Exactly solvable pieces for the SU(3) Heisenberg model on a bond-depleted face-centred cubic lattice, J = (1/3, 1, 3/4)

SU(3) spins, each with three colours, sit on an infinite face-centred cubic lattice with 1/9 of its bonds removed. Its 3D cell has three sites (A1, A2, B), and B(−1,0,0) is B shifted by (−1,0,0) cells. Each cell's 16 bonds form three symmetry classes:
class 1, J₁ = 1/3: A1–B, A1–B(−1,0,0), A1–B(0,−1,0), A1–B(−1,−1,0), A2–B, A2–B(−1,0,0), A2–B(0,1,0), A2–B(−1,1,0) (making sheets)
class 2, J₂ = 1: A1–A2(0,0,1), A1–A2(1,0,1), A1–A2(0,−1,1), A1–A2(1,−1,1) (making sheets)
class 3, J₃ = 3/4: A1–A1(1,0,0), A1–A1(0,1,0), A2–A2(1,0,0), A2–A2(0,1,0) (making sheets)
H = Σ J Pᵢⱼ counts each bond once, and Pᵢⱼ swaps two sites' colours. Bound the ground-state energy per site, e.

Decimal bounds are rounded outwards (lower ones down, upper ones up). Gaps and percentages come from the printed numbers.

Let pₖ be the mean of ⟨P⟩ over class k. The classes have 8/3, 4/3 and 4/3 bonds per site, so e = (8/9)p₁ + (4/3)p₂ + p₃. An operator inequality on a small piece, averaged over its symmetry copies, constrains p₁, p₂ and p₃ in any state. Minimizing e under such constraints gives a lower bound. A piece's sites are numbered as listed. The sum C of all swaps within a set equals Σ (column − row) over the boxes of its Young diagram, which has at most three rows, and subsets' diagrams combine by the Littlewood–Richardson rule. Diagrams are given by row lengths, in the order of the C terms.

Single bonds allow −1 ≤ p₁, p₂, p₃ ≤ 1, so e ≥ −29/9, with the optimum p = (−1, −1, −1).

Stars.
(a) On the eight-arm star {A1, B, A2(0,0,1), B(−1,0,0), B(0,−1,0), A2(1,0,1), A2(0,−1,1), B(−1,−1,0), A2(1,−1,1)}, P₁₂+P₁₃+P₁₄+P₁₅+P₁₆+P₁₇+P₁₈+P₁₉ = C(1…9) − C(2…9) has minimum −2, at [4,4,1] [4,4] (C = 6, 8), [5,3,1] [5,3] (C = 8, 10), [6,2,1] [6,2] (C = 12, 14) and others, and next −1. Its bonds 1–2, 1–4, 1–5, 1–8 (class 1) and 1–3, 1–6, 1–7, 1–9 (class 2) give 4p₁ + 4p₂ ≥ −2, which the last optimum's −8 violates.
(b) The eight-arm star {A1, A1(1,0,0), A1(−1,0,0), A1(0,1,0), A1(0,−1,0), A2(0,0,1), A2(1,0,1), A2(0,−1,1), A2(1,−1,1)} has the levels of (a). Its bonds 1–6, 1–7, 1–8, 1–9 (class 2) and 1–2, 1–3, 1–4, 1–5 (class 3) give 4p₂ + 4p₃ ≥ −2, which the last optimum's −8 violates.
(c) On the twelve-arm star {A1, B, A1(1,0,0), A1(−1,0,0), A1(0,1,0), A1(0,−1,0), A2(0,0,1), B(−1,0,0), B(0,−1,0), A2(1,0,1), A2(0,−1,1), B(−1,−1,0), A2(1,−1,1)}, P₁₂+P₁₃+P₁₄+P₁₅+P₁₆+P₁₇+P₁₈+P₁₉+P₁,₁₀+P₁,₁₁+P₁,₁₂+P₁,₁₃ = C(1…13) − C(2…13) has minimum −2, at [6,6,1] [6,6] (C = 22, 24), [7,5,1] [7,5] (C = 24, 26), [8,4,1] [8,4] (C = 28, 30) and others, and next −1. Its four class-1, four class-2 and four class-3 bonds give 4p₁ + 4p₂ + 4p₃ ≥ −2, which the last optimum's −12 violates.
By (a), (b) and (c), e = (1/12)(4p₁ + 4p₂) + (1/9)(4p₂ + 4p₃) + (5/36)(4p₁ + 4p₂ + 4p₃) ≥ −1/6 − 2/9 − 5/18 = −2/3, now at p = (0, −1/2, 0).

Simplices.
(d) On the tetrahedron {A1, A1(0,1,0), A2(0,0,1), A2(1,0,1)}, P₁₂+P₁₃+P₁₄+P₂₃+P₂₄+P₃₄ = C(1…4) has minimum −2, at [2,1,1], and next 0, at [2,2]. Its bonds 1–3, 1–4, 2–3, 2–4 (class 2) and 1–2, 3–4 (class 3) give 4p₂ + 2p₃ ≥ −2, which the last optimum's −2 just meets.
They gain nothing, as p = (0, −1/2, 0) still satisfies both inequalities kept for these pieces. The other is 2p₁ + p₃ ≥ −3, from equal weights on the triangle {A1, B, A1(1,0,0)}.

Complete multipartite pieces.
(e) On the square {A1, A1(1,1,0), A1(1,0,0), A1(0,1,0)} (opposite corners first), P₁₃+P₁₄+P₂₃+P₂₄ = C(1…4) − C(3,4) − C(1,2) has minimum −2, at [2,1,1] [2] [1,1] (C = −2, 1, −1) and [2,2] [2] [2] (C = 0, 1, 1), up to swapping like groups of sites, and next 0, for example at [2,1,1] [1,1] [1,1] (C = −2, −1, −1). Its four bonds of class 3 give 4p₃ ≥ −2, which the last optimum's 0 satisfies.
They gain nothing, as p = (0, −1/2, 0) still satisfies all 14 inequalities kept for these pieces. The others aren't listed here.

Pieces with weighted inner bonds gain nothing, as p = (0, −1/2, 0) still satisfies all 137 inequalities kept for these pieces, which aren't listed here.

Trial states give upper bounds.
A group of n sites, antisymmetrized in n colours, has P = −1 inside. Between groups of n and m sites with s colours in common, ⟨P⟩ = s/(nm).
Colour {A1, A1(0,−1,0), A2(0,−1,1)} with 1,2,3, {A2, A1(0,0,−1), A2(0,−1,0)} with 1,2,3, {B} with 1, {B(0,0,1)} with 1 and {B(0,0,2)} with 1, and repeat by (1,0,0), (0,3,0) and (0,1,1). Then p₁ = 1/3, p₂ = (4 × (−1) + 8 × 1/3)/12 = −1/9 and p₃ = (2 × (−1) + 10 × 1/3)/12 = 1/9, so e ≤ 7/27 < 0.2593.
Random colours have e = 29/27, and the trial state gains 22/27 on that.

Each row keeps the pieces above it, except in the last column. Gaps run from the exact fractions above to the 7/27 of the trial state, relative to that gain.
pieces added | inequalities kept for these pieces (the strongest for each left side) | e ≥ | gap | e ≥ from these and single bonds
single bonds | 6 | −3.2223 | 427% | −3.2223
stars | 22 | −0.6667 | 114% | −0.6667
simplices | 2 | −0.6667 | 114% | −1.8889
complete multipartite pieces | 14 | −0.6667 | 114% | −1.1445
pieces with weighted inner bonds | 137 | −0.6667 | 114% | −1.1771
The last column also rests on:
  4p₁ + 4p₂ + p₃ ≥ −3, from equal weights on the complete multipartite graph of 1 + 1 + 4 sites {A1, A1(1,0,0), B, B(0,−1,0), A2(1,0,1), A2(1,−1,1)}
  5p₂ + 4p₃ ≥ −3, from equal weights on the complete multipartite graph of 1 + 1 + 4 sites {A1, A2(0,0,1), A1(−1,0,0), A1(0,1,0), A2(1,0,1), A2(0,−1,1)}
  7p₂ + 6p₃ ≥ −5, from weights 2 (1–3, 1–4, 1–5, 2–3, 2–4, 2–5) and 1 (1–2) on the 5-site piece {A1, A2(0,0,1), A1(−1,0,0), A1(0,1,0), A2(1,0,1)}
  3p₁ + 10p₂ + 5p₃ ≥ −6, from weights 3 (1–2, 1–3, 1–4, 1–5) and 2 (3–4, 3–5, 4–5) on the 5-site piece {A1, B, A1(−1,0,0), A2(0,0,1), A2(0,−1,1)}
  8p₁ + 8p₂ + 6p₃ ≥ −8, from weights 3 (1–2, 5–6) and 2 (1–3, 1–4, 1–5, 1–6, 2–3, 2–4, 2–5, 2–6) on the 6-site piece {A1, A1(1,0,0), B, B(0,−1,0), A2(1,0,1), A2(1,−1,1)}
  for simplices, e = (8/9)p₁ + (1/3)p₃ + (1/3)(4p₂ + 2p₃) ≥ −8/9 − 1/3 − 2/3 = −17/9
  for complete multipartite pieces, e = (19/180)(4p₃) + (2/9)(4p₁ + 4p₂ + p₃) + (4/45)(5p₂ + 4p₃) ≥ −19/90 − 2/3 − 4/15 = −103/90
  for pieces with weighted inner bonds, e = (40/819)(7p₂ + 6p₃) + (4/273)(3p₁ + 10p₂ + 5p₃) + (173/1638)(8p₁ + 8p₂ + 6p₃) ≥ −200/819 − 8/91 − 692/819 = −964/819
Of the inequalities kept in all rows together, 164 aren't printed above, as no bound in the table needs them.

So −0.6667 ≤ e ≤ 0.2593. The trial state leaves slack 26/9 in (a), 2 in (b) and 10/3 in (c). Multiplied by 1/12, 1/9 and 5/36, that is 26%, 24% and 50% of the gap of 25/27. With e ≤ 7/27, single bonds and the lettered inequalities force p₃ ≥ −0.500.

With unweighted pieces alone, the bound depends on the number of colours as follows:
colours | inequalities that decide | e ≥
2 | 2p₂ + p₃ ≥ 0 (triangle); 2p₁ + p₃ ≥ 0 (triangle); 3p₁ + 3p₂ + 2p₃ ≥ 0 (square pyramid) | 0
3 | 4p₁ + 4p₂ ≥ −2 (eight-arm star); 4p₂ + 4p₃ ≥ −2 (eight-arm star); 4p₁ + 4p₂ + 4p₃ ≥ −2 (twelve-arm star) | −2/3
4 | 4p₁ + 4p₂ ≥ −3 (eight-arm star); 4p₂ + 4p₃ ≥ −3 (eight-arm star); 4p₁ + 4p₂ + 4p₃ ≥ −3 (twelve-arm star) | −1
5 | 4p₁ + 4p₂ ≥ −4 (eight-arm star); 4p₂ + 4p₃ ≥ −4 (eight-arm star); 4p₁ + 4p₂ + 4p₃ ≥ −4 (twelve-arm star) | −4/3
6 | p₂ ≥ −1 (bond); 4p₂ + 4p₃ ≥ −5 (eight-arm star); 4p₁ + 4p₂ + 4p₃ ≥ −5 (twelve-arm star) | −19/12
8 | p₂ ≥ −1 (bond); 4p₂ + 4p₃ ≥ −7 (eight-arm star); 4p₁ + 4p₂ + 4p₃ ≥ −7 (twelve-arm star) | −25/12